Raising a lower bound a few operators at a time: 6 electrons in 5 orbitals of isopropylamine with its C2–C3 bond stretched to 4.00 Å

Isopropylamine (C₃H₉N, SMILES CC(C)N, with its heavy atoms numbered from the left), with its C2–C3 bond stretched from 1.53 to 4.00 Å. Bond lengths in Å: C3–H10 1.09. We keep 6 electrons in 5 atom-centred combinations of RHF/6-31G orbitals, and freeze the other 28. They are 1 = sp(C3→H10), 2 = s(H10), 3 = sp(N), 4 = p(C2→C3), 5 = sp(C3→C2).

Let a_p and b_p remove an up and a down electron from orbital p, and E_pq = a_p†a_q + b_p†b_q. Then H = Σ h_pq E_pq + ½ Σ (pq|rs) (E_pq E_rs − δ_qr E_ps) is defined by these rounded integrals, with h_pq = h_qp and (pq|rs) = (qp|rs) = (rs|pq). Any others are set to zero. That can drop small repulsion integrals, apart from their mean field, which we add to h. With that and the rounding, this H is only a model of the active space. Energies are in millihartree.
h11 = −1847, h22 = −1534, h33 = −1768, h44 = −1385, h55 = −1681, h12 = −420, h13 = 2, h14 = −9, h15 = −104, h24 = −7, h25 = −19, h34 = 110, h35 = 4, h45 = −5
(11|11) = 783, (11|22) = 487, (11|33) = 104, (11|44) = 146, (11|55) = 534, (22|22) = 816, (22|33) = 97, (22|44) = 126, (22|55) = 336, (33|33) = 759, (33|44) = 290, (33|55) = 120, (44|44) = 585, (44|55) = 176, (55|55) = 555
(12|12) = 13, (15|15) = 51, (25|25) = 6, (34|34) = 3, (45|45) = 4
(11|12) = 3, (11|14) = 5, (11|15) = 23, (11|34) = 3, (11|35) = −7, (11|45) = −14, (22|12) = 23, (22|14) = 4, (22|15) = 14, (22|24) = −6, (22|25) = −28, (22|34) = 2, (22|35) = −2, (22|45) = −4, (33|15) = 3, (33|25) = 2, (33|34) = −4, (33|35) = −6, (33|45) = −8, (44|15) = 4, (44|25) = 4, (44|34) = 7, (44|35) = −3, (44|45) = −14, (55|12) = −12, (55|15) = 27, (55|25) = 14, (55|34) = 3, (55|35) = −5, (55|45) = −6
(12|15) = 3, (12|25) = −3, (14|15) = −3

E₀ is the lowest energy of this finite-basis H for N↑ = 3 up and N↓ = 3 down electrons. Write u_p = a_p†a_p and d_p = b_p†b_p for the occupations. ⟨H⟩ is linear in the moments, the expectation values of normal-ordered products, which make up the reduced density matrices (RDMs). As H is real, we can take the state to be real, so that a product and its adjoint have the same moment. We also average every state over exchanging up and down, so that ⟨d1⟩ = ⟨u1⟩ and so on. Minimizing ⟨H⟩ over all values of the moments that meet a chosen set of necessary conditions is a semidefinite program, and gives a lower bound (the variational 2-RDM method, or bootstrap).

The N-representability conditions that we impose are:
- Sum rules: ⟨(N↑ − 3)X⟩ = ⟨(N↓ − 3)X⟩ = 0, where X is 1, a_p†a_q or b_p†b_q.
- Box bounds: a product of occupations has a moment between 0 and 1, and any other moment is within ±0.5.
- ⟨A†A⟩ ≥ 0 for each single operator A that is a product of one or two creators or annihilators.
- The square O†O has ⟨O†O⟩ ≥ 0 for every real combination O of the operators in a chosen basis, so that their moment matrix ⟨A†B⟩ is positive semidefinite. It has a block for each way of changing N↑ and N↓, up to exchanging them: a†a (with b†b and 1), a†b, aa, ba, a†a†, a†b†, a and a†. Complete blocks give the P (pair), Q (hole pair) and G (particle–hole) conditions.

This H is small enough to diagonalize, so we do that first. To make a trial state, we take the main kets of the exact lowest state, and optimize and round their amplitudes. This trial state, which we don't normalize, gives an upper bound. In its kets, pq creates the singlet pair a_p†b_q† + a_q†b_p†, and pp creates a_p†b_p†.
ψ = 100|12 33 45⟩ + 94|11 33 45⟩ + 70|22 33 45⟩ + 33|12 33 55⟩ + 33|12 35 44⟩ + 31|11 35 44⟩ + 29|11 33 55⟩ + 26|22 33 55⟩ + 23|11 33 44⟩ + 23|22 35 44⟩ + 20|12 33 44⟩ − 16|12 34 55⟩ − 15|11 34 55⟩ − 13|22 34 55⟩ + 12|22 33 44⟩ − 12|24 33 55⟩ − 10|14 33 55⟩ + 5|15 24 33⟩ − 4|23 44 55⟩ + 3|11 44 55⟩ + 3|12 44 55⟩ − 3|13 44 55⟩
Its energy is U ≈ −6990.801, and its correlation energy, counted from the determinant of its most occupied natural orbitals, is 118. The orbitals hold 1.11, 0.88, 1.89, 1.06 and 1.06 electrons. By the gap we mean U minus the lower bound, and by a gain or loss a rise or fall of the lower bound. We also solve with complete blocks beforehand, and use that bound and E₀ to judge our progress and decide when to stop.

We start with the operators that come nearest to annihilating ψ, those whose ⟨A†A⟩ in ψ is under 0.7 times its average over all states with this number and spin:
Block a†a: a3†a1, a3†a2, a3†a4, a3†a5, a4†a2, b3†b1, b3†b2, b3†b4, b3†b5, b4†b2
Block a†b: a1†b2, a3†b1, a3†b2, a3†b3, a3†b4, a3†b5, a4†b5, a5†b4
Block aa: a2a1, a5a4
Block ba: b2a2, b4a2, b5a2, b2a4, b4a4, b2a5, b5a5
Block a†a†: all but a1†a4†, a1†a5†, a2†a4† and a2†a5†
Block a†b†: a1†b3†, a2†b3†, a3†b1†, a3†b2†, a3†b3†, a3†b4†, a3†b5†, a4†b3†, a4†b4†, a5†b3†, a5†b5†
Block a†: a3†
The bound is then −8151.

At each step we look for single operators or small groups that would rule out the current minimizer, and shortlist them, mainly by cheap estimates that use ψ. We try each candidate by solving again, and keep the one that raises the bound most per operator. Those that we show or work through are picked afterwards: the winner, and a sample that favours large gains and violations. Choices are made before rounding, and ties or very near ties are broken arbitrarily. Gains, losses and computed bounds follow from the rounded gaps, so a very small gain or loss shows as zero. Moments, matrix entries, weights and other diagnostics are each rounded from unrounded values, so they can disagree in the last digits, or show as zero when small. Numbers are computed in floating point unless they are called proved. Proved bounds are rounded outwards, and the windows between them come from the printed numbers, as do percentages. By the minimizer we mean the optimal moments, taken near their analytic centre if they aren't unique.

The dual solution is a certificate: it writes ⟨H⟩ as the bound plus nonnegative terms, such as weighted squares. A term's slack is its value in ψ, so the slacks add up to the gap and show where the bound, or ψ, falls short. In a tight certificate, an operator's square can therefore have a large weight only if the operator nearly annihilates ψ. A certificate's split into squares isn't unique, so squares that we quote in different places can come from different splits.

Step 1. The gap is 1160. We try 30 candidates, and show 12.
Slack in each block or other part of the certificate, leaving out any that rounds to zero: box bounds 798, single operators 238, a†b 12, ba 93, a†a† 1, a†b† 18.
Terms with most slack, taking at most one from each block: 456(0.5 + ⟨a3†a4⟩) has 154; the square of a4†b1 with weight 339 has 86.
(a) The minimizer has ⟨d5a2†a5⟩ = −0.47 (0.03 in ψ; coefficient 56 in ⟨H⟩, counting every term with this moment), ⟨u5⟩ = 0.76 (0.53 in ψ), ⟨a2†a5⟩ = 0.35 (0.03 in ψ; coefficient −76 in ⟨H⟩), ⟨u2⟩ = 0.51, ⟨u2d5⟩ = 0.50 and ⟨u5d5⟩ = 0.52. For O = a5†b5† + 0.9 a2†b5†,
⟨O†O⟩ = [1 − 2⟨u5⟩ + ⟨u5d5⟩] + 0.81[1 − ⟨u2⟩ − ⟨u5⟩ + ⟨u2d5⟩] + 1.8[⟨d5a2†a5⟩ − ⟨a2†a5⟩] = 0.00 + 0.19 − 1.48 = −1.29, against 0.24 in ψ.
Adding a2†b5† would constrain ⟨a3†a5⟩, whose box-bound term has slack 10. It gains 23.
(b) The minimizer has ⟨d4a3†a4⟩ = −0.5 (−0.14 in ψ; coefficient 28 in ⟨H⟩), ⟨u3d4⟩ = 0.23 and ⟨u4d4⟩ = 0.00. For O = b4a4 + 0.8 b4a3,
⟨O†O⟩ = ⟨u4d4⟩ + 0.64⟨u3d4⟩ + 1.6⟨d4a3†a4⟩ = 0.00 + 0.15 − 0.80 = −0.65, against 0.20 in ψ.
Adding b4a3 would constrain ⟨d4a3†a4⟩, whose box-bound term has slack 7. It gains 164.
(c) The minimizer has ⟨u3a2†a4⟩ = 0.5 (−0.01 in ψ; coefficient 0 in ⟨H⟩), ⟨d3a2†a4⟩ = 0.5 (−0.01 in ψ; coefficient 0 in ⟨H⟩), ⟨a2†b4†b2a4⟩ = −0.24 (−0.01 in ψ; coefficient 0 in ⟨H⟩), ⟨u3⟩ = 0.73 and ⟨u2u4⟩ = 0.27. For O = a4†a2 + b4†b2 − 0.9 d3,
⟨O†O⟩ = 2[⟨u2⟩ − ⟨u2u4⟩] + 0.81⟨u3⟩ + 2⟨a2†b4†b2a4⟩ − 1.8⟨d3a2†a4⟩ − 1.8⟨u3a2†a4⟩ = 0.48 + 0.59 − 0.48 − 0.90 − 0.90 = −1.21, against 1.2 in ψ.
Adding d3 would constrain ⟨a3†a4⟩, ⟨a3†a5⟩, ⟨d3a3†a5⟩ and ⟨a1†a3⟩, whose box-bound terms have slack 154 + 10 + 6 + 4 = 174. It gains 125.
Gains from other candidates: u1 → 19; u3 → 125; d4 → 57; a1†b4 and a2†b4 → 93; b3a4 → 164; a1†b1† → 51; a5†b1† → 16; a5†b2† → 23; a4† → 17.
We keep b4a3, which takes a pair from sp(N) and p(C2→C3). The new certificate has b4a3 in the square of b4a4 + 0.75 b4a3 + …, with weight 321.

Step 2. The gap is 996. We try 30 candidates, and show 14.
(a) The minimizer has ⟨u3a2†a4⟩ = 0.5 (−0.01 in ψ; coefficient 0 in ⟨H⟩), ⟨d3a2†a4⟩ = 0.5 (−0.01 in ψ; coefficient 0 in ⟨H⟩), ⟨a2†b4†b2a4⟩ = −0.36 (−0.01 in ψ; coefficient 0 in ⟨H⟩), ⟨u2⟩ = 0.5, ⟨u3⟩ = 0.86 and ⟨u2u4⟩ = 0.14. For O = a4†a2 + b4†b2 − 0.8 u3,
⟨O†O⟩ = 2[⟨u2⟩ − ⟨u2u4⟩] + 0.64⟨u3⟩ + 2⟨a2†b4†b2a4⟩ − 1.6⟨u3a2†a4⟩ − 1.6⟨d3a2†a4⟩ = 0.72 + 0.55 − 0.72 − 0.80 − 0.80 = −1.05, against 1.0 in ψ.
Adding u3 would constrain ⟨a3†a5⟩, ⟨d3a3†a5⟩ and ⟨a1†a3⟩, whose box-bound terms have slack 10 + 6 + 4 = 20. It gains 48.
(b) The minimizer has ⟨d5a3†a5⟩ = 0.5 (0.07 in ψ; coefficient −20 in ⟨H⟩), ⟨u3d5⟩ = 0.50 and ⟨u5d5⟩ = 0.00. For O = b5a5 − 0.6 b5a3,
⟨O†O⟩ = ⟨u5d5⟩ + 0.36⟨u3d5⟩ − 1.2⟨d5a3†a5⟩ = 0.00 + 0.18 − 0.60 = −0.42, against 0.18 in ψ.
Adding b5a3 would constrain ⟨d5a3†a5⟩ and ⟨d3a4†a5⟩, whose box-bound terms have slack 5 + 2 = 7. It gains 72.
(c) The minimizer has ⟨d5a4†a5⟩ = 0.47 (0.16 in ψ; coefficient −24 in ⟨H⟩) and ⟨u4d5⟩ = 0.14 (0.47 in ψ). For O = b5a5 − 0.9 b4a5,
⟨O†O⟩ = ⟨u5d5⟩ + 0.81⟨u4d5⟩ − 1.8⟨d5a4†a5⟩ = 0.00 + 0.11 − 0.85 = −0.74, against 0.17 in ψ.
Adding b4a5 would constrain ⟨d4a4†a5⟩, whose box-bound term has slack 13. It gains 18.
Gains from other candidates: the constant → 43; u1 → 16; a4†a1 → 27; d3 → 48; b1a1 → 70; b1a1, b2a1 and b1a2 → 127; a2†a4† → 35; a1†b2†, a2†b1† and a2†b2† → 87; a1†b2† and a2†b2† → 81; a2†b1† and a2†b2† → 81; a2†b5† → 11.
We keep b5a3, which takes a pair from sp(N) and sp(C3→C2). The new certificate has b5a3 in the square of b4a4 + 0.92 b4a3 − 0.45 b5a3 + 0.35 b5a5, with weight 180.

Step 3. The gap is 924. We try 31 candidates, and show 10.
(a) The minimizer has ⟨a1†b1†b2a2⟩ = −0.5 (0.20 in ψ; coefficient 26 in ⟨H⟩), ⟨u1d1⟩ = 0 and ⟨u2d2⟩ = 0.01. For O = b1a1 + b2a2,
⟨O†O⟩ = ⟨u1d1⟩ + ⟨u2d2⟩ + 2⟨a1†b1†b2a2⟩ = 0.00 + 0.01 − 1.00 = −0.99, against 0.81 in ψ.
Adding b1a1 would constrain ⟨a1†b1†b5a5⟩, ⟨a1†b1†b2a2⟩ and ⟨a1†b1†b5a2⟩, whose box-bound terms have slack 51 + 18 + 6 = 75. It gains 65.
(b) The minimizer has ⟨u2a1†a4⟩ = −0.5 (0.00 in ψ; coefficient 16 in ⟨H⟩) and ⟨a1†a3⟩ = −0.5 (0.00 in ψ; coefficient 8 in ⟨H⟩). For A = a2†a4†, B = a1†a2† and C = a2†a3†,
⟨A†A⟩ = 1 − ⟨u2⟩ − ⟨u4⟩ + ⟨u2u4⟩ = 0.12
⟨A†B⟩ = ⟨a1†a4⟩ − ⟨u2a1†a4⟩ = 0.50, ⟨B†B⟩ = 1 − ⟨u1⟩ − ⟨u2⟩ + ⟨u1u2⟩ = 0
⟨A†C⟩ = −⟨a3†a4⟩ + ⟨u2a3†a4⟩ = 0.50, ⟨B†C⟩ = ⟨a1†a3⟩ − ⟨u2a1†a3⟩ = 0, ⟨C†C⟩ = 1 − ⟨u2⟩ − ⟨u3⟩ + ⟨u2u3⟩ = 0
So O = A − 0.8B − 0.8C has ⟨O†O⟩ = −1.5, against 0.15 in ψ.
Adding a2†a4† would constrain ⟨u2a1†a4⟩, whose box-bound term has slack 5. It gains 23.
(c) The minimizer has ⟨d5a1†a5⟩ = −0.5 (0.03 in ψ; coefficient 108 in ⟨H⟩), ⟨a1†a5⟩ = 0.50 (0.03 in ψ; coefficient −416 in ⟨H⟩), ⟨u1⟩ = 0.5, ⟨u5⟩ = 0.62, ⟨u1d5⟩ = 0.26 and ⟨u5d5⟩ = 0.30. For O = a1†b5† + a5†b5†,
⟨O†O⟩ = [1 − ⟨u1⟩ − ⟨u5⟩ + ⟨u1d5⟩] + [1 − 2⟨u5⟩ + ⟨u5d5⟩] + 2[⟨d5a1†a5⟩ − ⟨a1†a5⟩] = 0.14 + 0.06 − 2.00 = −1.80, against 0.22 in ψ.
Adding a1†b5† would constrain ⟨d1a3†a5⟩, ⟨d5a1†a5⟩ and ⟨a1†a3⟩, whose box-bound terms have slack 9 + 8 + 4 = 21. It gains 15.
Gains from other candidates: a4†a1 → 13; b4†b1 → 13; a2†b5 → 9; b1a1, b2a1 and b1a5 → 160; a1†b2†, a2†b1† and a2†b2† → 89; a2†b1† and a2†b2† → 82; a4†b2† → 15.
We keep b1a1, which takes a pair from sp(C3→H10).

Step 4. The gap is 859. We try 30 candidates, and show 8.
Slack by part: box bounds 505, single operators 185, a†a 1, a†b 8, ba 153, a†a† 1, a†b† 6.
(a) The minimizer has ⟨d2a1†a2⟩ = −0.5 (0.21 in ψ; coefficient 92 in ⟨H⟩), ⟨d1a1†a2⟩ = 0.5 (0.28 in ψ; coefficient 12 in ⟨H⟩), ⟨u1d1⟩ = 0.03, ⟨u1d2⟩ = 0.23, ⟨u2d2⟩ = 0.01 and ⟨a1†b1†b2a2⟩ = 0.02. For O = b2a1 − 0.8 b1a1 + 0.8 b2a2,
⟨O†O⟩ = ⟨u1d2⟩ + 0.64⟨u1d1⟩ + 0.64⟨u2d2⟩ − 1.6⟨d1a1†a2⟩ + 1.6⟨d2a1†a2⟩ − 1.28⟨a1†b1†b2a2⟩ = 0.23 + 0.02 + 0.01 − 0.80 − 0.80 − 0.03 = −1.37, against 0.19 in ψ.
Adding b2a1 would constrain ⟨d2a1†a5⟩, ⟨d2a1†a2⟩, ⟨d1a1†a2⟩ and ⟨a1†b2†b5a2⟩, whose box-bound terms have slack 17 + 14 + 13 + 6 = 50. It gains 53.
(b) For O = b1a2 − 0.8 b1a1 + 0.8 b2a2,
⟨O†O⟩ = ⟨u1d2⟩ + 0.64⟨u1d1⟩ + 0.64⟨u2d2⟩ − 1.6⟨d1a1†a2⟩ + 1.6⟨d2a1†a2⟩ − 1.28⟨a1†b1†b2a2⟩ = 0.23 + 0.02 + 0.01 − 0.80 − 0.80 − 0.03 = −1.37, against 0.19 in ψ.
Adding b1a2 would constrain ⟨d2a1†a5⟩, ⟨d2a1†a2⟩, ⟨d1a1†a2⟩ and ⟨a1†b2†b5a2⟩, whose box-bound terms have slack 17 + 14 + 13 + 6 = 50. It gains 53.
Gains from other candidates: d3 → 19; b4†b1 → 12; b1a5 → 31; a2†a4† → 22; a4†b2† → 15; a5†b1† → 15.
We keep b2a1, which takes a pair from sp(C3→H10) and s(H10).

Step 5. The gap is 806. We try 30 candidates, and show 14.
Terms with most slack: the square of b2a2 + 0.46 b1a1 + 0.24 b2a1 − 0.19 b2a5 + … with weight 221 has 124; the square of a4†b1 with weight 232 has 58.
(a) The minimizer has ⟨a1†a5⟩ = 0.50 (0.03 in ψ; coefficient −416 in ⟨H⟩), ⟨d5a1†a5⟩ = −0.43 (0.03 in ψ; coefficient 108 in ⟨H⟩), ⟨u1⟩ = 0.51, ⟨u5⟩ = 0.61, ⟨u1d5⟩ = 0.12 and ⟨u5d5⟩ = 0.30. For O = a1†b5† + a5†b5†,
⟨O†O⟩ = [1 − ⟨u1⟩ − ⟨u5⟩ + ⟨u1d5⟩] + [1 − 2⟨u5⟩ + ⟨u5d5⟩] + 2[⟨d5a1†a5⟩ − ⟨a1†a5⟩] = 0.00 + 0.08 − 1.86 = −1.78, against 0.22 in ψ.
Adding a1†b5† would constrain ⟨d1a3†a5⟩ and ⟨a1†a3⟩, whose box-bound terms have slack 9 + 4 = 13. It gains 15.
(b) The minimizer has ⟨a1†b5†b2a2⟩ = 0.5 (0.01 in ψ; coefficient −12 in ⟨H⟩), ⟨d1a1†a5⟩ = 0.5 (0.01 in ψ; coefficient 92 in ⟨H⟩), ⟨u1d1⟩ = 0.02, ⟨u2d2⟩ = 0.00 and ⟨a1†b1†b2a2⟩ = 0.01. For O = b5a1 − 0.8 b2a2 − 0.7 b1a1,
⟨O†O⟩ = ⟨u1d5⟩ + 0.64⟨u2d2⟩ + 0.49⟨u1d1⟩ − 1.6⟨a1†b5†b2a2⟩ − 1.4⟨d1a1†a5⟩ + 1.12⟨a1†b1†b2a2⟩ = 0.12 + 0.00 + 0.01 − 0.80 − 0.70 + 0.01 = −1.36, against 0.70 in ψ.
Adding b5a1 would constrain ⟨d5a1†a2⟩, ⟨d1a2†a5⟩, ⟨d1a1†a5⟩ and ⟨a1†b5†b2a2⟩, whose box-bound terms have slack 12 + 11 + 8 + 6 = 37. It gains 40.
(c) The minimizer has ⟨u2a3†a4⟩ = 0.22 (−0.07 in ψ; coefficient 8 in ⟨H⟩), ⟨a3†a4⟩ = −0.28 (−0.16 in ψ; coefficient 440 in ⟨H⟩), ⟨u2⟩ = 0.50, ⟨u3⟩ = 0.80, ⟨u4⟩ = 0.58, ⟨u2u3⟩ = 0.30 and ⟨u2u4⟩ = 0.20. For O = a2†a3† − 0.9 a2†a4†,
⟨O†O⟩ = [1 − ⟨u2⟩ − ⟨u3⟩ + ⟨u2u3⟩] + 0.81[1 − ⟨u2⟩ − ⟨u4⟩ + ⟨u2u4⟩] − 1.8[⟨u2a3†a4⟩ − ⟨a3†a4⟩] = 0.00 + 0.10 − 0.90 = −0.80, against 0.083 in ψ.
Adding a2†a4† gains 23.
Gains from other candidates: the constant → 17; u3 → 21; a4†a1 → 14; d1 → 14; b4†b1 → 14; a5†b2 → 18; b4a1, b5a1 and b1a5 → 123; b1a2 → 9; b1a5 → 42; b4a5 → 26; a2†b5† → 19.
We keep b1a5, which takes a pair from sp(C3→H10) and sp(C3→C2). The operator b1a5 − 1.1 b2a5 takes an electron from the antibonding combination of sp(C3→H10) and s(H10), φ1 − 1.1φ2 (where φ_p is orbital p), which holds only 0.009 down electrons. So its square averages to only 0.010 in ψ, against 0.29 for b1a5 alone. The new certificate has b1a5 in the square of b1a5 − 0.7 b2a5 − 0.51 b1a1 + 0.09 b2a1 + …, with weight 68, and its cross terms with b1a5 supply all of the coefficient 12 of ⟨a1†b2†b1a5⟩ in ⟨H⟩.

Step 6. The gap is 764. We try 31 candidates, and show 8.
(a) The minimizer has ⟨d4a1†a5⟩ = 0.5 (0.00 in ψ; coefficient 16 in ⟨H⟩), ⟨d4a2†a5⟩ = 0.5 (0.00 in ψ; coefficient 16 in ⟨H⟩), ⟨d4a1†a2⟩ = 0.5 (0.26 in ψ; coefficient 0 in ⟨H⟩), ⟨u4⟩ = 0.59, ⟨u1d4⟩ = 0.54, ⟨u2d4⟩ = 0.41 and ⟨u4d5⟩ = 0.24. For O = a1†b4 + 0.9 a2†b4 + 0.8 a5†b4,
⟨O†O⟩ = [⟨u4⟩ − ⟨u1d4⟩] + 0.81[⟨u4⟩ − ⟨u2d4⟩] + 0.64[⟨u4⟩ − ⟨u4d5⟩] − 1.8⟨d4a1†a2⟩ − 1.6⟨d4a1†a5⟩ − 1.44⟨d4a2†a5⟩ = 0.05 + 0.15 + 0.22 − 0.90 − 0.80 − 0.72 = −2.00, against 0.04 in ψ.
Adding a1†b4 and a2†b4 would constrain ⟨d4a1†a5⟩, ⟨a2†a4⟩, ⟨d4a1†a2⟩ and ⟨d4a2†a5⟩, whose box-bound terms have slack 73 + 12 + 11 + 3 = 99. They gain 123, and separately they gain 42 and 2.
(b) The minimizer has ⟨d5a2†a5⟩ = −0.37 (0.03 in ψ; coefficient 56 in ⟨H⟩), ⟨a2†a5⟩ = 0.36 (0.03 in ψ; coefficient −76 in ⟨H⟩), ⟨u2⟩ = 0.51, ⟨u5⟩ = 0.59, ⟨u2d5⟩ = 0.51 and ⟨u5d5⟩ = 0.28. For O = a5†b5† + 0.8 a5†b2†,
⟨O†O⟩ = [1 − 2⟨u5⟩ + ⟨u5d5⟩] + 0.64[1 − ⟨u2⟩ − ⟨u5⟩ + ⟨u2d5⟩] + 1.6[⟨d5a2†a5⟩ − ⟨a2†a5⟩] = 0.10 + 0.26 − 1.17 = −0.81, against 0.19 in ψ.
Adding a5†b2† gains 19.
(c) The minimizer has ⟨d1a3†a5⟩ = 0.5 (0.06 in ψ; coefficient −28 in ⟨H⟩), ⟨d1a3†a4⟩ = −0.5 (−0.09 in ψ; coefficient 12 in ⟨H⟩), ⟨u1⟩ = 0.54, ⟨u3u4⟩ = 0.37, ⟨u3u5⟩ = 0.41, ⟨a4†a5⟩ = 0.28 and ⟨u3a4†a5⟩ = 0.28. For O = d1 + 0.9 a3†a4 − 0.9 a3†a5,
⟨O†O⟩ = ⟨u1⟩ + 0.81[⟨u4⟩ − ⟨u3u4⟩] + 0.81[⟨u5⟩ − ⟨u3u5⟩] + 1.8⟨d1a3†a4⟩ − 1.8⟨d1a3†a5⟩ − 1.62[⟨a4†a5⟩ − ⟨u3a4†a5⟩] = 0.54 + 0.18 + 0.15 − 0.90 − 0.90 + 0.00 = −0.93, against 0.39 in ψ.
Adding d1 would constrain ⟨u1a3†a5⟩, ⟨d1a3†a5⟩ and ⟨d1a3†a4⟩, whose box-bound terms have slack 9 + 9 + 2 = 20. It gains 18.
Gains from other candidates: b4a1 → 17; b5a1 → 48; b1a3 and b1a4 → 38; a2†a4† → 24; a1†b5† → 50.
We keep a1†b4 and a2†b4. The operator a2†b4 + 1.1 a1†b4 puts an electron into the bonding combination of s(H10) and sp(C3→H10), φ2 + 1.1φ1, which already holds 0.99 up electrons. So its square averages to only 0.012 in ψ, against 0.30 for a2†b4 alone. The new certificate has a2†b4 in the square of a1†b4 + 0.85 a2†b4 − 0.05 a4†b5 − 0.03 a3†b5 + …, with weight 233.

In tables, O combines the new operators, and perhaps some already in the basis, so that its square has a negative average at the minimizer.

Step 7. The gap is 641. We try 29 candidates, and show 8.
The off-diagonal moments that lower the minimizer's energy most, relative to ψ, are ⟨a1†a5⟩ = 0.40 (0.03 in ψ; coefficient −416 in ⟨H⟩), ⟨a3†a4⟩ = −0.5 (−0.16 in ψ; coefficient 440 in ⟨H⟩), ⟨a1†b5†b1a5⟩ = −0.5 (−0.01 in ψ; coefficient 102 in ⟨H⟩) and ⟨a1†a2⟩ = 0.5 (0.486 in ψ; coefficient −1680 in ⟨H⟩).
add | O | ⟨O†O⟩ | in ψ | gain
b4†b1 | b3†b1 − b4†b1 | −0.79 | 0.12 | 26
a2†b5 | a2†b5 + 0.9 a4†b5 | −0.83 | 0.35 | 20
a4†b4 | a4†b4 + 0.8 a1†b4 + 0.8 a5†b4 | −1.4 | 0.43 | 46
a3a1, a4a1, a5a1 | a5a1 − 0.8 a3a1 − 0.8 a4a1 | −1.5 | 0.39 | 50
b5a1 | b5a1 − 0.8 b2a1 + 0.8 b1a5 | −1.4 | 0.60 | 67
b1a2 | b1a2 − 0.9 b1a5 + 0.8 b2a1 | −1.4 | 1.1 | 26
a2†a4† | a4†a5† − 0.9 a2†a4† | −0.84 | 0.21 | 50
a1†b5† | a5†b5† + 0.9 a1†b5† | −0.84 | 0.18 | 79
We keep a1†b5†, which puts a pair into sp(C3→H10) and sp(C3→C2). The new certificate has a1†b5† in the square of a5†b5† + 0.62 a1†b5† − 0.25 a4†b3† − 0.2 a4†b4† + …, with weight 166, and its cross terms with a1†b5† supply −206 of the coefficient −416 of ⟨a1†a5⟩ in ⟨H⟩.

Step 8. The gap is 562. We try 29 candidates, and show 7.
Terms with most slack: 189(0.5 + ⟨a3†a4⟩) has 64; the square of a1†a5† with weight 267 has 57.
(a) The minimizer has ⟨u4a1†a2⟩ = 0 (0.26 in ψ; coefficient 0 in ⟨H⟩), ⟨u2u4⟩ = 0.43 (0.24 in ψ), ⟨u1u4⟩ = 0.47 (0.29 in ψ), ⟨u1⟩ = 0.57, ⟨u2⟩ = 0.53 and ⟨a1†a2⟩ = 0.5. For O = b4†b1 − b4†b2,
⟨O†O⟩ = [⟨u1⟩ − ⟨u1u4⟩] + [⟨u2⟩ − ⟨u2u4⟩] − 2[⟨a1†a2⟩ − ⟨u4a1†a2⟩] = 0.10 + 0.10 − 1.00 = −0.80, against 0.013 in ψ.
Adding b4†b1 would constrain ⟨a1†a2⟩ and ⟨u1a3†a4⟩, whose box-bound terms have slack 3 + 2 = 5. It gains 35.
(b) The minimizer has ⟨u3d3⟩ = 0.13 (0.89 in ψ), ⟨d3a3†a4⟩ = −0.5 (−0.16 in ψ; coefficient −16 in ⟨H⟩) and ⟨u3d4⟩ = 0.39. For O = b3a3 + 0.8 b4a3,
⟨O†O⟩ = ⟨u3d3⟩ + 0.64⟨u3d4⟩ + 1.6⟨d3a3†a4⟩ = 0.13 + 0.25 − 0.80 = −0.42, against 0.94 in ψ.
Adding b3a3 would constrain ⟨d3a3†a4⟩, whose box-bound term has slack 4. It gains 86.
Gains from other candidates: d3 → 52; a1†b1 → 21; a5a1 → 18; a2†a4† → 58; a4† → 32.
We keep b3a3, which takes a pair from sp(N).

Step 9. The gap is 476. We try 29 candidates, and show 13.
Slack by part: box bounds 262, single operators 66, a†a 2, a†b 13, ba 110, a†a† 1, a†b† 22.
(a) The minimizer has ⟨a1†b5†b1a5⟩ = −0.5 (−0.01 in ψ; coefficient 102 in ⟨H⟩), ⟨u1⟩ = 0.58, ⟨u5⟩ = 0.49 and ⟨u1d5⟩ = 0.24. For O = a1†b5† + a5†b1†,
⟨O†O⟩ = 2[1 − ⟨u1⟩ − ⟨u5⟩ + ⟨u1d5⟩] + 2⟨a1†b5†b1a5⟩ = 0.34 − 1.00 = −0.66, against 0.38 in ψ.
Adding a5†b1† would constrain ⟨a1†b5†b1a5⟩, ⟨a1†a3⟩ and ⟨d5a1†a3⟩, whose box-bound terms have slack 50 + 3 + 1 = 54. It gains 46.
(b) The minimizer has ⟨d5a1†a3⟩ = −0.5 (0.00 in ψ; coefficient 0 in ⟨H⟩), ⟨u3d5⟩ = 0.29 and ⟨a1†b5†b3a5⟩ = 0.01. For O = b5a1 + 0.7 b5a3 + 0.7 b1a5,
⟨O†O⟩ = 1.49⟨u1d5⟩ + 0.49⟨u3d5⟩ + 1.4⟨d5a1†a3⟩ + 1.4⟨a1†b5†b1a5⟩ + 0.98⟨a1†b5†b3a5⟩ = 0.36 + 0.14 − 0.70 − 0.70 + 0.01 = −0.89, against 0.66 in ψ.
Adding b5a1 would constrain ⟨a1†b5†b1a5⟩, ⟨d1a2†a5⟩ and ⟨d5a1†a3⟩, whose box-bound terms have slack 50 + 11 + 1 = 62. It gains 42.
Gains from other candidates: u1 → 14; d1 → 14; b4†b1 → 17; a1†b1 → 21; a4†b4 → 17; a5a1 → 19; b5a1 and b1a4 → 70; b4a5 → 23; a1†a5† → 18; a2†a4† → 23; a2†a5† → 39.
We keep a5†b1†, which puts a pair into sp(C3→H10) and sp(C3→C2). The new certificate has a5†b1† in the square of a5†b5† + 0.81 a5†b1† + 0.75 a1†b5† − 0.07 a3†b1† + …, with weight 83, and its cross terms with a5†b1† supply all of the coefficient 102 of ⟨a1†b5†b1a5⟩ in ⟨H⟩.

Step 10. The gap is 430. We try 29 candidates, and show 11.
(a) The minimizer has ⟨u2a1†a5⟩ = −0.5 (0.00 in ψ; coefficient 68 in ⟨H⟩), ⟨u1⟩ = 0.54, ⟨u2⟩ = 0.53, ⟨u5⟩ = 0.53, ⟨u1u2⟩ = 0.08, ⟨u2u5⟩ = 0.46 and ⟨a1†a5⟩ = 0.11. For O = a1†a2† − 0.7 a2†a5†,
⟨O†O⟩ = [1 − ⟨u1⟩ − ⟨u2⟩ + ⟨u1u2⟩] + 0.49[1 − ⟨u2⟩ − ⟨u5⟩ + ⟨u2u5⟩] − 1.4[⟨a1†a5⟩ − ⟨u2a1†a5⟩] = 0.01 + 0.20 − 0.85 = −0.64, against 0.090 in ψ.
Adding a2†a5† would constrain ⟨u2a1†a5⟩ and ⟨u2a3†a5⟩, whose box-bound terms have slack 22 + 3 = 25. It gains 37.
(b) The minimizer has ⟨a1†b2†b1a2⟩ = −0.5 (0.29 in ψ; coefficient 26 in ⟨H⟩), ⟨d1a2†a5⟩ = 0.5 (0.01 in ψ; coefficient 0 in ⟨H⟩), ⟨u1d2⟩ = 0.28, ⟨u1d5⟩ = 0.29 and ⟨a1†b2†b1a5⟩ = −0.04. For O = b1a2 + 0.7 b2a1 − 0.7 b1a5,
⟨O†O⟩ = 1.49⟨u1d2⟩ + 0.49⟨u1d5⟩ + 1.4⟨a1†b2†b1a2⟩ − 1.4⟨d1a2†a5⟩ − 0.98⟨a1†b2†b1a5⟩ = 0.42 + 0.14 − 0.70 − 0.70 + 0.04 = −0.80, against 0.94 in ψ.
Adding b1a2 would constrain ⟨a1†b2†b1a2⟩ and ⟨d1a2†a5⟩, whose box-bound terms have slack 20 + 11 = 31. It gains 32.
(c) The minimizer has ⟨u4a2†a5⟩ = −0.27 (0.03 in ψ; coefficient 16 in ⟨H⟩), ⟨a2†a5⟩ = 0.24 (0.03 in ψ; coefficient −76 in ⟨H⟩), ⟨u4⟩ = 0.65 (0.53 in ψ), ⟨u2u4⟩ = 0.25 and ⟨u4u5⟩ = 0.18. For O = a4†a5† − 0.9 a2†a4†,
⟨O†O⟩ = [1 − ⟨u4⟩ − ⟨u5⟩ + ⟨u4u5⟩] + 0.81[1 − ⟨u2⟩ − ⟨u4⟩ + ⟨u2u4⟩] − 1.8[⟨a2†a5⟩ − ⟨u4a2†a5⟩] = 0.00 + 0.06 − 0.92 = −0.86, against 0.21 in ψ.
Adding a2†a4† gains 23.
Gains from other candidates: a5†a2 → 13; b4†b1 → 16; b5†b2 → 13; a1†b1 → 21; a1†b5 → 12; a4†b4 → 17; a4†b4 and a5†b5 → 21; a5a1 → 19.
We keep a2†a5†, which puts a pair into s(H10) and sp(C3→C2). To see why a1†a2† and a2†a5† go together, note that a1†a2†|24 33 55⟩ = −a2†a5†|12 33 45⟩. These kets have amplitudes −12 and 100 in ψ, so they cancel in a1†a2† − 0.12 a2†a5†. Its square averages to 0.00051 in ψ, against 0.0037 for a1†a2† alone. The new certificate has a2†a5† in the square of a1†a2† − 0.38 a2†a3† − 0.21 a2†a5†, with weight 121, and its cross terms with a2†a5† supply 52 of the coefficient 68 of ⟨u2a1†a5⟩ in ⟨H⟩.

Step 11. The gap is 393. We try 30 candidates, and show 10.
Terms with most slack: the square of a1†a5† with weight 260 has 55; the square of b4a3 + 0.82 b4a4 + 0.53 b3a3 − 0.41 b5a3 + … with weight 178 has 55; the square of a5†b5† + 0.81 a1†b5† + 0.81 a5†b1† − 0.15 a3†b3† + … with weight 79 has 22.
Off the diagonal, the energy is lowered most by ⟨a3†a4⟩ = −0.29 (−0.16 in ψ; coefficient 440 in ⟨H⟩), ⟨d4a4†a5⟩ = 0.5 (0.11 in ψ; coefficient −56 in ⟨H⟩) and ⟨a1†b5†b1a5⟩ = −0.22 (−0.01 in ψ; coefficient 102 in ⟨H⟩).
add | O | ⟨O†O⟩ | in ψ | gain
b4†b1 | b4†b1 − 0.9 b3†b1 | −0.81 | 0.13 | 15
a1†b1 | a1†b4 − 0.9 a1†b1 | −1.0 | 0.47 | 22
a4†b4 | a4†b4 + 0.9 a5†b4 + 0.8 a1†b4 | −1.4 | 0.42 | 17
a4†b4, a5†b5 | a5†b4 + 0.9 a4†b4 − 0.8 a5†b5 | −1.7 | 0.95 | 21
a5a1 | a2a1 − a5a1 | −0.89 | 0.30 | 20
b1a2 | b1a2 + 0.7 b2a1 − 0.7 b1a5 | −0.76 | 0.94 | 33
b5a4 | b1a1 − b5a4 + 0.7 b5a2 | −0.91 | 0.89 | 18
a2†a4† | a2†a4† − a4†a5† | −1.1 | 0.26 | 34
a4†b1† | a4†b1† − 0.9 a1†b5† − 0.7 a5†b1† | −1.2 | 0.61 | 18
a1†, a2†, a4† | a2† + a4† + 0.9 a1† | −1.3 | 0.55 | 25
We keep a2†a4†, which puts a pair into s(H10) and p(C2→C3).

Step 12. The gap is 359. We try 30 candidates, and show 12.
(a) The minimizer has ⟨a1†b2†b1a2⟩ = −0.5 (0.29 in ψ; coefficient 26 in ⟨H⟩), ⟨u1d1⟩ = 0.18, ⟨u1d2⟩ = 0.30 and ⟨d1a1†a2⟩ = 0.23. For O = b2a1 + b1a2 − 0.8 b1a1,
⟨O†O⟩ = 2⟨u1d2⟩ + 0.64⟨u1d1⟩ + 2⟨a1†b2†b1a2⟩ − 3.2⟨d1a1†a2⟩ = 0.60 + 0.12 − 1.00 − 0.74 = −1.02, against 0.44 in ψ.
Adding b1a2 would constrain ⟨a1†b2†b1a2⟩ and ⟨d1a2†a5⟩, whose box-bound terms have slack 20 + 11 = 31. It gains 33.
(b) The minimizer has ⟨d1a1†a4⟩ = −0.5 (0.00 in ψ; coefficient 20 in ⟨H⟩), ⟨d1a2†a4⟩ = 0.5 (0.00 in ψ; coefficient 0 in ⟨H⟩) and ⟨u1d4⟩ = 0.39. For O = b1a1 + b4a1 − 0.9 b2a1,
⟨O†O⟩ = ⟨u1d1⟩ + ⟨u1d4⟩ + 0.81⟨u1d2⟩ + 2⟨d1a1†a4⟩ − 1.8⟨d1a1†a2⟩ − 1.8⟨d1a2†a4⟩ = 0.18 + 0.39 + 0.24 − 1.00 − 0.41 − 0.90 = −1.50, against 0.31 in ψ.
Adding b4a1 would constrain ⟨a1†b4†b1a5⟩, ⟨d4a1†a4⟩ and ⟨d1a1†a4⟩, whose box-bound terms have slack 6 + 5 + 5 = 16. It gains 19.
Gains from other candidates: a1†a2 → 5; u3 → 9; a1†b1 → 21; a2†b5 → 11; b4a1, b5a1 and b1a4 → 51; b5a4 → 18; b4a5 → 21; a1†a4† → 29; a1†b4† → 18; a4†b1† → 18.
We keep b1a2, which takes a pair from sp(C3→H10) and s(H10). The operator b1a2 − 0.9 b1a1 takes an electron from the antibonding combination of s(H10) and sp(C3→H10), φ2 − 0.9φ1, which holds only 0.009 up electrons. So its square averages to only 0.0057 in ψ, against 0.29 for b1a2 alone. The new certificate has b1a2 in the square of b1a2 − 0.94 b1a1 − 0.83 b2a2 + 0.08 b2a1 + …, with weight 154, and its cross terms with b1a2 supply all of the coefficient 26 of ⟨a1†b2†b1a2⟩ in ⟨H⟩.

Step 13. The gap is 326. We try 29 candidates, and show 8.
add | O | ⟨O†O⟩ | in ψ | gain
a1†b1 | a1†b4 − 0.9 a1†b1 | −1.0 | 0.47 | 21
a1†b5 | a4†b5 + 0.8 a1†b5 | −0.65 | 0.23 | 11
b4a1, b5a1, b1a4 | b5a1 + b1a5 − 0.9 b4a1 − 0.9 b1a4 | −2.8 | 0.56 | 38
b5a1 | b5a1 + b5a3 | −0.43 | 0.79 | 4
b1a4 | b1a1 + b1a4 − 0.9 b1a2 | −1.5 | 0.31 | 24
b5a4 | b1a1 − b5a4 + 0.7 b5a2 | −0.87 | 0.89 | 17
a1†a4† | a1†a4† + 0.9 a1†a2† + 0.9 a2†a4† | −1.3 | 0.01 | 28
a1†b4† | a1†b4† − 0.9 a5†b1† − 0.7 a1†b5† | −1.2 | 0.61 | 17
We keep a1†a4†, which puts a pair into sp(C3→H10) and p(C2→C3). The operator a1†a4† + 0.9 a2†a4† puts an electron into the bonding combination of sp(C3→H10) and s(H10), φ1 + 0.9φ2, which already holds 0.99 up electrons. So its square averages to only 0.0073 in ψ, against 0.20 for a1†a4† alone. The new certificate has a1†a4† in the square of a2†a4† + 0.58 a1†a2† + 0.54 a1†a4† − 0.45 a4†a5† + …, with weight 45, and its cross terms with a1†a4† supply all of the coefficient −28 of ⟨a2†a4⟩ in ⟨H⟩.

Step 14. The gap is 297.7. We try 29 candidates, and show 6.
add | O | ⟨O†O⟩ | in ψ | gain
a1†b1 | a1†b4 − 0.9 a1†b1 | −1.0 | 0.47 | 20.2
a4†b4, a5†b5 | a5†b4 + 0.8 a4†b4 − 0.8 a5†b5 | −1.6 | 0.83 | 19.9
b4a1 | b4a1 + 0.9 b1a1 − 0.7 b4a4 | −0.91 | 0.57 | 14.0
b5a1 | b5a1 + b5a3 | −0.43 | 0.79 | 4.0
b1a4 | b1a4 + 0.9 b1a1 − 0.7 b4a4 | −0.91 | 0.57 | 18.3
a1†a5† | a1†a5† − a3†a5† | −0.93 | 0.21 | 52.9
We keep a1†a5†, which puts a pair into sp(C3→H10) and sp(C3→C2). The operator a1†a5† + 0.9 a2†a5† puts an electron into the bonding combination of sp(C3→H10) and s(H10), φ1 + 0.9φ2, which already holds 0.99 up electrons. So its square averages to only 0.0073 in ψ, against 0.21 for a1†a5† alone. The new certificate has a1†a5† in the square of a1†a5† + 0.58 a2†a5† − 0.05 a1†a3† + 0.04 a4†a5† + …, with weight 271, and its cross terms with a1†a5† supply −314 of the coefficient −1680 of ⟨a1†a2⟩ in ⟨H⟩.

Steps 15 to 24, showing only what we keep:
step | gap | add | O | ⟨O†O⟩ | in ψ | gain
15 | 244.8 | b4a5 | b4a5 − 0.8 b1a1 − 0.7 b4a4 | −1.1 | 0.54 | 17.1
16 | 227.7 | a1†b4† | a4†b4† − 0.8 a1†b4† | −0.62 | 0.17 | 16.9
17 | 210.8 | a1†b1† | a1†b1† + 0.7 a1†b4† | −0.40 | 0.27 | 14.8
18 | 196.0 | a1†b2†, a2†b2† | a2†b2† + 0.8 a1†b2† | −0.47 | 0.010 | 46.7
19 | 149.3 | a2†b5† | a1†b5† + 0.6 a2†b5† | −0.18 | 0.023 | 42.2
20 | 107.1 | a4†b5† | a5†b5† + 0.5 a4†b5† | −0.19 | 0.034 | 30.2
21 | 76.9 | a2†b4† | a2†b4† + 0.9 a2†b5† + 0.8 a1†b4† | −0.90 | 0.19 | 10.6
22 | 66.3 | b3a4 | b4a4 + 0.4 b4a3 + 0.4 b3a4 + 0.2 b3a3 | −0.046 | 0.033 | 9.0
23 | 57.3 | b5a4 | b5a5 − 0.9 b5a4 − 0.9 b4a5 | −0.56 | 0.92 | 8.2
24 | 49.1 | b5a1 | b5a1 − 0.9 b5a2 + 0.8 b1a5 | −0.31 | 0.18 | 4.9

Step 25. The gap is 44.2. We try 34 candidates, and show 5.
Off the diagonal, the energy is lowered most by ⟨d2a1†a2⟩ = 0.191 (0.207 in ψ; coefficient 92 in ⟨H⟩) and ⟨a3†a4⟩ = −0.1650 (−0.1617 in ψ; coefficient 440 in ⟨H⟩).
Gains from some candidates: u5, b1†b2 and d2 → 4.6; a1†b1 → 0.7; b1a4 → 0.8; a4†b1† → 0.4; a5†b2† → 1.0.
A larger group can help where its members can't. So when progress is slow, we may also add many of a block's operators at once, and repeatedly drop those that the certificate needs least. Of the groups along the way that are small enough for one step (never over 14) and keep over 15% of the gain that the pruning starts with, we take the one that gains most per operator. Blocks that are hardly violated or lack fewer than four operators are left out. A dash means that the operators added gain too little to be worth pruning, or that pruning left no such group.
block | lowest eigenvalue if complete | missing operators | gain from all | group left by pruning | its gain | per operator
a†a | −0.29 | 41 | 40.1 | u2, u5, d1, b1†b2, b2†b1, d2, d5 | 35.2 | 5.0
a†b | −0.085 | 15 | 2.6 | – | – | –
ba | −0.059 | 7 | 1.3 | – | – | –
a†b† | −0.042 | 5 | 1.5 | – | – | –
We keep u2, u5, d1, b1†b2, b2†b1, d2 and d5.

With 33 operators added, the bound is −6999.80 and the gap is 9.00. We stop here to keep the program small.

Gains from completing one block: a†a → 4.86; a†b → 2.47; aa → 0.00; ba → 1.18; a†b† → 1.14.
Completing every block, which gives all of P, Q and G, would leave a gap of 2.143. Adding the T1 and T2 conditions as well, ⟨O†O + OO†⟩ ≥ 0 for every cubic O, would leave 0.803.

To see which of the first 18 choices still matter, we take each out of the final basis in turn:
operators | gain when added | loss if removed now
b4a3 | 164 | 16.05
b5a3 | 72 | 0.50
b1a1 | 65 | 63.6
b2a1 | 53 | 20.61
b1a5 | 42 | 10.03
a1†b4, a2†b4 | 123 | 0.04
a1†b5† | 79 | 29.3
b3a3 | 86 | 4.62
a5†b1† | 46 | 32.9
a2†a5† | 37 | 7.94
a2†a4† | 34 | 3.54
b1a2 | 33 | 20.61
a1†a4† | 28 | 4.09
a1†a5† | 52.9 | 1.46
b4a5 | 17.1 | 7.21
a1†b4† | 16.9 | 15.21
a1†b1† | 14.8 | 54.7
a1†b2†, a2†b2† | 46.7 | 57.1

A cheaper search takes the candidate with the highest score per operator at each step, without trying the others. Let −v be the lowest eigenvalue that the candidate's block would have at the minimizer, and s the average in ψ of that eigenvector's square. From the same start, each score picks up to 13 operators, and stops sooner if it finds no candidate that fits. These are its picks, and the gap after each:
By the violation v: u3 → 1035; a1†b5† → 1011; a1†b1† → 924; a2†b5† → 896; a2†b1† → 856; a2†b2† → 746; a2†b4† → 731; a5†b4† → 693; a1†b4† → 516; a1†a5† → 487; a1†b2† → 462; a5†b1† → 433; b5a4 → 357.
By the relative violation v/(v + s): a4†a1 → 1138; a4†b1 → 1136; a1†b5† → 1120; b5a1 → 1079; b1a4 → 1063; b4a1 → 1060; a2†b4† → 1037; a1†b1† → 950; a1†b4† → 915; b1a5 → 878; a2†a5† → 842; a2†a4† → 811; a1†a4† → 797.
By their product v²/(v + s): a1†b5† → 1144; a1†b1† → 1057; a2†b5† → 1029; a4†b5† → 963; a2†b4† → 914; a1†b4† → 861; a2†b1† → 808; a2†b2† → 556; a5†b4† → 512; a1†a5† → 483; b2a1 → 387; a5†b1† → 328; a4†a1 → 316.
The search above left 326 after 13 operators.

The sum-of-squares certificate for the conditions that we chose, rounded to rational numbers and verified in exact arithmetic, proves E₀ ≥ −6999.81. These are some of its main squares:
weight | operator | slack
321 | b4a4 + 0.32 b4a3 + 0.32 b3a4 − 0.18 b5a4 + … | 0.7
265 | a1†b2† + 0.78 a1†b1† + 0.48 a2†b2† + 0.08 a5†b5† + … | 0.4
258 | b1†b2 + d2 − 0.81 d1 − 0.78 b2†b1 + … | 1.2
252 | b1a1 − 0.37 b1a2 − 0.37 b2a1 − 0.28 b2a2 + … | 0.4
203 | b2a2 − 0.35 b2a1 − 0.35 b1a2 − 0.08 b5a2 + … | 0.2
46 | b1a2 − b2a1 + 0.05 b5a2 − 0.05 b1a5 + … | 0.2
Note that a1†b1†|22 33 45⟩ = −a1†b2†|12 33 45⟩. These kets have amplitudes 70 and 100 in ψ, so they cancel in a1†b1† + 0.7 a1†b2†. Its square averages to 0.0038 in ψ, against 0.15 for a1†b1† alone.

With the trial state, we have proved −6999.81 ≤ E₀ ≤ −6990.80, a window of 9.01, or 7.6% of ψ's correlation energy. Our earlier diagonalization gave E₀ ≈ −6991.60, so the lower bound is off by 8.21 and the upper by 0.80.